Foreseeing from small pieces where a 2-RDM bound needs help: 8 electrons in 7 orbitals of the formamidinium ion with its C–N3 bond stretched to 2.75 Å

The formamidinium ion (CH₅N₂⁺, SMILES NC=[NH2+], with its heavy atoms numbered from the left), with its C–N3 bond stretched from 1.30 to 2.75 Å. Bond lengths in Å: N1–C 1.30; C–H6 1.09. We keep 8 electrons in 7 localized RHF/cc-pVDZ orbitals, and freeze the other 16. Filled in the mean field: 1 = σ(C–H6), 2 = π(N1–C), 3 = σ(C–N3), 4 = p(N3). Empty: 5 = σ*(C–N3), 6 = π*(N1–C), 7 = σ*(C–H6).

H = Σ h_pq E_pq + ½ Σ (pq|rs)(E_pq E_rs − δ_qr E_ps), where E_pq = a_p†a_q + b_p†b_q, and a and b annihilate up and down electrons. Our bounds are for this finite model, defined by these rounded integrals, with h_pq = h_qp, (pq|rs) = (qp|rs) = (rs|pq) and all others zero. Repulsion integrals under 10 were replaced by their mean field. All energies are in millihartree.
h11 = −3352, h22 = −2838, h33 = −3082, h44 = −2594, h55 = −2857, h66 = −2851, h77 = −2419, h13 = −154, h15 = 8, h17 = −302, h24 = −4, h26 = 242, h35 = −140, h37 = −71, h46 = −17, h57 = −5
(11|11) = 693, (11|22) = 334, (11|33) = 364, (11|44) = 176, (11|55) = 284, (11|66) = 456, (11|77) = 635, (22|22) = 555, (22|33) = 293, (22|44) = 151, (22|55) = 235, (22|66) = 468, (22|77) = 326, (33|33) = 482, (33|44) = 322, (33|55) = 426, (33|66) = 400, (33|77) = 359, (44|44) = 671, (44|55) = 512, (44|66) = 175, (44|77) = 163, (55|55) = 548, (55|66) = 299, (55|77) = 273, (66|66) = 545, (66|77) = 442, (77|77) = 641
(13|13) = 25, (15|15) = 25, (16|16) = 33, (17|17) = 150, (23|23) = 10, (26|26) = 124, (34|34) = 10, (35|35) = 155, (36|36) = 40, (37|37) = 19, (45|45) = 27, (56|56) = 14, (57|57) = 12, (67|67) = 24
(11|13) = 66, (11|15) = −60, (11|17) = 11, (11|26) = −89, (11|35) = 102, (11|37) = 36, (22|15) = −30, (22|17) = 60, (22|26) = 87, (22|35) = 82, (22|57) = −23, (33|13) = 15, (33|15) = 10, (33|17) = 78, (33|26) = −75, (33|35) = 74, (44|13) = −35, (44|15) = 62, (44|17) = 16, (44|26) = −18, (44|35) = −159, (44|46) = 17, (55|13) = −20, (55|15) = 44, (55|17) = 51, (55|26) = −45, (55|35) = −78, (66|13) = 37, (66|15) = −33, (66|17) = 102, (66|26) = −41, (66|35) = 131, (66|37) = 18, (66|57) = −20, (77|13) = 56, (77|15) = −56, (77|17) = −19, (77|26) = −84, (77|35) = 110, (77|37) = 29
(12|16) = −16, (12|36) = −10, (12|67) = −12, (13|26) = −16, (13|35) = 31, (13|37) = 18, (15|35) = −37, (16|27) = −11, (16|36) = 22, (16|67) = 25, (17|26) = −30, (17|35) = 39, (17|37) = 10, (17|57) = −22, (23|36) = −19, (23|56) = −10, (26|35) = −34, (26|37) = −11, (27|67) = −11, (34|45) = −15, (35|57) = −11, (36|56) = 22, (36|67) = 18, (37|57) = 10

We want to raise a lower bound on the energy E of the lowest singlet. In a large molecule, trying every condition would be too slow. Can small pieces of it, as in the method of increments, tell us which to add? The variational 2-RDM (two-electron reduced density matrix) lower bound, or bootstrap, is a semidefinite program. Its unknowns are the one- and two-body moments (expectation values), and it minimizes ⟨H⟩ under conditions that the true state meets. The moments that it finds, the minimizer, need not be those of any state. They can be taken real, and averaged over spin rotations and the changes of orbitals' signs that leave H unchanged. We start with the sum rules ⟨N⟩ = 8, ⟨E_pq N⟩ = 8⟨E_pq⟩ and ⟨S²⟩ = 0, and with ⟨O†O⟩ ≥ 0 for every O that removes two electrons (the P condition), adds two (Q) or moves one (G). At each step we try several further conditions, and keep the cheapest that gains at least two thirds as much as the best.

For orbital 1, say, α1 = a1†a1, β1 = b1†b1, α1′ = 1 − α1, n1 = E11, m1 = 2 − n1, S1 is its spin, and s1 and d1 project on single and double occupation. A configuration lists the number of electrons in each orbital. The upper bound comes from a truncated configuration-interaction (CI) trial state, here multireference CISD (up to two electrons moved from 2222000, 2202200 or 2022020), at −14955.528. Its main configurations, with their weights rounded down, are 2222000 85.5%, 2202200 6.1%, 2022020 2.1%, 2212100 1.5%, 1212200 1.2%, 0222002 0.58%. We build several such states with the help of full CI, which is affordable here, and pick one with a small error. Full CI also guides the search, by showing how much is left to gain. Numbers are computed in floating point unless they are called proved. Proved bounds are rounded outwards. Unproved energies and gains can be off by 1 in their last digit, as we round them so that they add up. Working uses the printed numbers, an expectation value given without working uses the unrounded moments, and a 0 may be a small number rounded.

We group each empty orbital with the filled one with which it has the largest exchange integral (pq|pq), which gives {1,7}, {2,6}, {3,5} and {4}. A piece is a few of these groups, with the other orbitals frozen at their mean-field occupations. P, Q and G are exact for two electrons or two holes, so the error starts with pairs of groups. We compare them with the lowest singlet of each such piece that has two to four empty orbitals.
piece | filled orbitals | largest integral that excites both | gap
{1,2,6,7} | σ(C–H6) and π(N1–C) | (17|26) = −30 | 1.703
{1,3,5,7} | σ(C–H6) and σ(C–N3) | (17|35) = 39 | 0.609
{2,3,5,6} | π(N1–C) and σ(C–N3) | (26|35) = −34 | 3.985
If these errors simply added, the whole bound's would be 6.297.

Step 1. P, Q and G give −14976.547, which leaves a gap of 21.019. We show a few of the moments, rounded, in units of 10⁻³. We mostly pick ones that differ a lot from the trial state's, or that a test below depends on.
moment | meaning | trial state | minimizer
m4 | holes in p(N3) | 11 | 161
m3n5 | holes in σ(C–N3) times electrons in σ*(C–N3) | 309 | 402
m3n6 | holes in σ(C–N3) times electrons in π*(N1–C) | 23 | 143
m3n7 | holes in σ(C–N3) times electrons in σ*(C–H6) | 4 | 35
m4n5 | holes in p(N3) times electrons in σ*(C–N3) | 22 | 277
S3·S6 | spin correlation of σ(C–N3) and π*(N1–C) | 1 | 15
E53 | an electron from σ(C–N3) to σ*(C–N3) | −124 | −111
Against the trial state, the minimizer changes the terms of H that move no electrons by +19.01. Among the others, it saves most on moving an electron from σ(C–N3) to σ*(C–N3) (−10.92), then a pair from σ(C–H6) to σ*(C–H6) (−7.02).
With K = n5 + n6 + n7 electrons excited, ⟨K(K − 1)⟩/⟨K⟩ would be 1 for double excitations alone. It is 1.03 in the trial state and 1.56 in the minimizer, whose excitations come in larger bunches.

To find the numbered tests, we scan thousands of simple inequalities at the minimizer, and pick a few that it breaks, favouring short ones with a large estimated gain.

Erdahl's T1 condition is ⟨O†O + OO†⟩ ≥ 0 for any sum O of products of three annihilators. The three-body terms cancel.
(1) This tests the amplitude for moving an electron from σ(C–N3) to σ*(C–N3) with the T1 operators u = a2a3b6, v = a2b3a6 and w = a2a5b6, writing (u,v) for ⟨u†v + vu†⟩.
(u,u) = ⟨α2α3β6 + α2′α3′β6′⟩ = ⟨β6 + α2′α3′ − α2′β6 − α3′β6⟩ = 67 + 9 − 35 − 41 = 0
(v,v) = ⟨α2β3α6 + α2′β3′α6′⟩ = ⟨α6 + α2′β3′ − α2′α6 − β3′α6⟩ = 67 + 10 − 39 − 41 = −3, which is already impossible
(w,w) = ⟨α2α5β6 + α2′α5′β6′⟩ = ⟨α2′ − α2′α5 − α2′β6 + α5β6⟩ = 39 − 8 − 35 + 42 = 38
(u,v) = ⟨−a3†b6†b3a6⟩ = 10
(u,w) = ⟨−a5†a3α2′ + a5†a3β6⟩ = −(−2) + (−12) = −10
(v,w) = ⟨−a5†b6†b3a6⟩ = 13
For O = 2u − 2v + w, (O,O) = 4(0) + 4(−3) + 38 − 8(10) + 4(−10) − 4(13) = −146, which is impossible. The trial state gives 15.1.

(2) X = α5 + β7 − α3′ takes integer values, so X(X − 1) ≥ 0.
⟨½X(X − 1)⟩ = ⟨α3′ − α3′α5 − α3′β7 + α5β7⟩ = 106 − 105 − 9 + 5 = −3, which is impossible. The trial state gives 1.9.

T2 is like T1, but for products of a creator followed by two annihilators. Braces limit O to some orbitals. Doublet or quartet limits O to that spin. We can ask that a few orbitals have a positive reduced density matrix, with only the electron numbers and spins that the other orbitals can complete. Its higher moments are new unknowns, shared with any other condition on those orbitals.
A condition's cost is its number of Lagrange multipliers: one for an equation or inequality, and r(r + 1)/2 for each spin block with r rows, which makes 3724 for P, Q and G. Its gain is the rise in the bound when we add it and solve again. Its gain in its piece is defined in the same way, for the piece made of its own orbitals, with the conditions kept so far that lie there.
condition | cost | gain in its piece | gain
T1 on {1,2,6,7} | 220 | 1.676 | 0.002
T1 on {2,3,5,6} | 220 | 3.881 | 2.781
quartet T2 on {1,3,5,7} | 300 | 0.564 | 1.072
quartet T2 on {2,3,5,6} | 300 | 3.881 | 0.255
density matrix of {1,2,6,7} | 902 | 1.703 | 1.087
density matrix of {1,3,5,7} | 902 | 0.609 | 3.752
We keep T1 on {2,3,5,6}, and the gap falls to 18.238.

Step 2. The unit is now 10⁻⁴.
moment | meaning | trial state | minimizer
d7 | σ*(C–H6) doubly occupied | 65 | 122
m4 | holes in p(N3) | 112 | 1370
m3n7 | holes in σ(C–N3) times electrons in σ*(C–H6) | 42 | 362
m4n5 | holes in p(N3) times electrons in σ*(C–N3) | 223 | 2405
E53 | an electron from σ(C–N3) to σ*(C–N3) | −1243 | −1140
⟨K(K − 1)⟩/⟨K⟩ is 1.55, against 1.03 in the trial state.

The negative eigenvalues of the whole T1 matrix, over spin orbitals, add up to −3436 in those units, with most weight on products of the orbitals 167 (12%), 455 (11%), 137 (10%) and 357 (7%). Those of T2 add up to −18750, led by 3†45 (6%), 5†26 (4%), 5†36 (3%) and 4†35 (3%).

(3) The spin of σ*(C–H6) can't pair fully with p(N3) and π*(N1–C) at once. They have spin j ≤ 1, and its product with a spin ½ is at least −(j + 1)/2. So S7·(S4 + S6) ≥ −s7.
⟨s7 + S4·S7 + S6·S7⟩ = 22 + (−25) + (−21) = −24, which is impossible. The trial state gives 22.5.

(4) X = α1′ + α3′ − β7 takes integer values, so X(X − 1) ≥ 0.
⟨½X(X − 1)⟩ = ⟨β7 + α1′α3′ − α1′β7 − α3′β7⟩ = 134 + 61 − 124 − 97 = −26, which is impossible. The trial state gives 14.4.

T2′ extends T2 by letting each of its two squares add its own single annihilators, on any of the same orbitals, to O.
condition | cost | gain in its piece | gain
quartet T2 on {1,2,6,7} | 300 | 1.676 | 0.217
quartet T2 on {1,3,5,7} | 300 | 0.564 | 1.158
T1 on {1,2,4,6,7} | 875 | 1.676 | 0.036
density matrix of {1,3,5,7} | 902 | 0.609 | 4.051
quartet T2 on {1,2,4,6,7} | 1275 | 1.677 | 0.403
T2′ on {1,2,6,7} | 2928 | 1.703 | 0.473
T2′ on {2,3,5,6} | 2928 | 0.092 | 1.565
We keep the density matrix of {1,3,5,7}, and the gap falls to 14.187.

Step 3.
moment | meaning | trial state | minimizer
m4 | holes in p(N3) | 112 | 1201
m1n6 | holes in σ(C–H6) times electrons in π*(N1–C) | 56 | 388
S4·S6 | spin correlation of p(N3) and π*(N1–C) | 0 | −385
E31 | an electron from σ(C–H6) to σ(C–N3) | 473 | 610
E53 | an electron from σ(C–N3) to σ*(C–N3) | −1243 | −1132
⟨K(K − 1)⟩/⟨K⟩ is 1.50, against 1.03 in the trial state.

(5) This tests the amplitude for moving an electron from σ(C–H6) to σ(C–N3) with the T1 operators u = a1b6a7, v = a3b6a7 and w = a2a7b7.
(u,u) = ⟨α1β6α7 + α1′β6′α7′⟩ = ⟨α1′ − α1′β6 − α1′α7 + β6α7⟩ = 231 − 105 − 106 + 48 = 68
(v,v) = ⟨α3β6α7 + α3′β6′α7′⟩ = ⟨α3′ − α3′β6 − α3′α7 + β6α7⟩ = 999 − 302 − 33 + 48 = 712
(w,w) = ⟨α2α7β7 + α2′α7′β7′⟩ = ⟨α2′ − α2′α7 − α2′β7 + α7β7⟩ = 367 − 28 − 35 + 96 = 400
(u,v) = ⟨−a3†a1 + a3†a1β6 + a3†a1α7⟩ = −305 + 45 + (−7) = −267
(u,w) = ⟨−a2†b7†b6a1⟩ = −62
(v,w) = ⟨−a2†b7†b6a3⟩ = 14
For O = 6u + 2v + w, (O,O) = 36(68) + 4(712) + 400 + 24(−267) + 12(−62) + 4(14) = −1400, which is impossible. The trial state gives 238.

From here on, if no candidate gains much, we also try T2′ on one or two pieces of three groups, which we pick by an estimate on the whole molecule.
condition | cost | gain in its piece | gain
T1 on {1,3,5,7} | 220 | 0.000 | 0.000
quartet T2 on {1,2,6,7} | 300 | 1.676 | 0.006
quartet T2 on {1,2,4,6,7} | 1275 | 1.677 | 0.023
T1 on {1,2,3,5,6,7} | 2695 | 3.227 | 4.069
T2′ on {2,3,5,6} | 2928 | 0.092 | 2.455
The last addition has raised the gain of T2′ on {2,3,5,6} from 1.565 to 2.455. We keep T1 on {1,2,3,5,6,7}, and the gap falls to 10.118.

Step 4.
moment | meaning | trial state | minimizer
m4 | holes in p(N3) | 112 | 981
m4n5 | holes in p(N3) times electrons in σ*(C–N3) | 223 | 1689
S4·S6 | spin correlation of p(N3) and π*(N1–C) | 0 | −320
E51 | an electron from σ(C–H6) to σ*(C–N3) | 297 | 288
E53 | an electron from σ(C–N3) to σ*(C–N3) | −1243 | −1149
Against the trial state, the minimizer changes the terms of H that move no electrons by +19.36. Among the others, it saves most on moving an electron from σ(C–N3) to σ*(C–N3) (−14.20).
⟨K(K − 1)⟩/⟨K⟩ is 1.39, against 1.03 in the trial state.

The negative eigenvalues of T1 add up to −1525, led by 455 (21%), 355 (10%), 356 (7%) and 246 (6%). Those of T2 add up to −10157, led by 3†45 (8%), 5†26 (6%), 4†35 (6%) and 5†36 (4%).

condition | cost | gain in its piece | gain
T1 on {1,2,6,7} | 220 | 1.676 | 0.000
quartet T2 on {1,3,5,7} | 300 | 0.000 | 0.000
quartet T2 on {2,3,5,6} | 300 | 0.000 | 0.168
T1 on {2,3,4,5,6} | 875 | 1.691 | 0.309
T2′ on {2,3,5,6} | 2928 | 0.092 | 1.713
quartet T2 on {1,2,3,5,6,7} | 4095 | 0.307 | 0.890
T2′ on {1,2,4,6,7} | 10455 | 1.703 | 0.008
We keep T2′ on {2,3,5,6}, and the gap falls to 8.405.

Step 5.
moment | meaning | trial state | minimizer
m4 | holes in p(N3) | 112 | 922
m4n5 | holes in p(N3) times electrons in σ*(C–N3) | 223 | 1430
S4·S6 | spin correlation of p(N3) and π*(N1–C) | 0 | −235
E51 | an electron from σ(C–H6) to σ*(C–N3) | 297 | 385
E53 | an electron from σ(C–N3) to σ*(C–N3) | −1243 | −1221
⟨K(K − 1)⟩/⟨K⟩ is 1.24, against 1.03 in the trial state.

condition | cost | gain in its piece | gain
quartet T2 on {1,3,5,7} | 300 | 0.000 | 0.000
T1 on {2,3,4,5,6} | 875 | 0.144 | 0.036
density matrix of {1,2,6,7} | 902 | 1.703 | 0.307
density matrix of {2,3,5,6} | 902 | 0.012 | 2.034
quartet T2 on {1,2,4,6,7} | 1275 | 1.677 | 0.006
quartet T2 on {1,2,3,5,6,7} | 4095 | 0.307 | 0.681
T2′ on {1,3,4,5,7} | 10455 | 0.009 | 3.592
We keep T2′ on {1,3,4,5,7}, and the gap falls to 4.813.

Step 6.
moment | meaning | trial state | minimizer
m4 | holes in p(N3) | 112 | 488
m4n5 | holes in p(N3) times electrons in σ*(C–N3) | 223 | 695
S4·S6 | spin correlation of p(N3) and π*(N1–C) | 0 | −114
E53 | an electron from σ(C–N3) to σ*(C–N3) | −1243 | −1348
E62E53 | electrons from π(N1–C) to π*(N1–C) and from σ(C–N3) to σ*(C–N3) | 1083 | 1510

The negative eigenvalues of T1 add up to −454, led by 266 (10%), 356 (10%), 455 (8%) and 127 (7%). Those of T2 add up to −3813, led by 4†35 (4%), 5†26 (4%), 2†35 (4%) and 3†26 (3%).

condition | cost | gain in its piece | gain
density matrix of {1,2,6,7} | 902 | 1.703 | 0.218
density matrix of {2,3,5,6} | 902 | 0.012 | 0.645
quartet T2 on {1,2,4,6,7} | 1275 | 1.677 | 0.015
quartet T2 on {1,3,4,5,7} | 1275 | 0.000 | 0.000
quartet T2 on {2,3,4,5,6} | 1275 | 0.227 | 0.095
T2′ on {1,3,5,7} | 2928 | 0.000 | 0.000
quartet T2 on {1,2,3,5,6,7} | 4095 | 0.307 | 0.431
We keep the density matrix of {2,3,5,6}, and the gap falls to 4.168.

At one of the six steps, a condition with the largest gain in its piece also gained most in the whole. These six additions cost 18102. Leaving out each addition in turn would lose 0.000, 0.162, 2.451, 0.000, 2.203 and 0.645. So T2′ on {2,3,5,6}, for one, could now be dropped. For comparison, P, Q and G would leave 9.246 with all of T1 at a cost of 6958, or 1.906 with all of T2′ at a cost of 74781.

For the conditions that we kept, the Lagrange multipliers write H as a constant plus terms with nonnegative expectation values (a sum-of-squares certificate, too long to print). Rounding them and the trial state, checking in exact arithmetic and rounding the result outwards proves −14959.696 ≤ E ≤ −14955.527.
Evaluating the certificate in the trial state shows where the remaining gap is, rounded so as to add up: 0.060 in P, 0.326 in Q, 1.160 in G, 0.295 in the density matrix of {1,3,5,7}, 0.863 in T1 on {1,2,3,5,6,7}, 0.804 in T2′ on {1,3,4,5,7} and 0.660 in the density matrix of {2,3,5,6}. The other conditions have under 0.001 each. Full CI gives −14956.504, so 0.976 of the gap is the trial state's own error.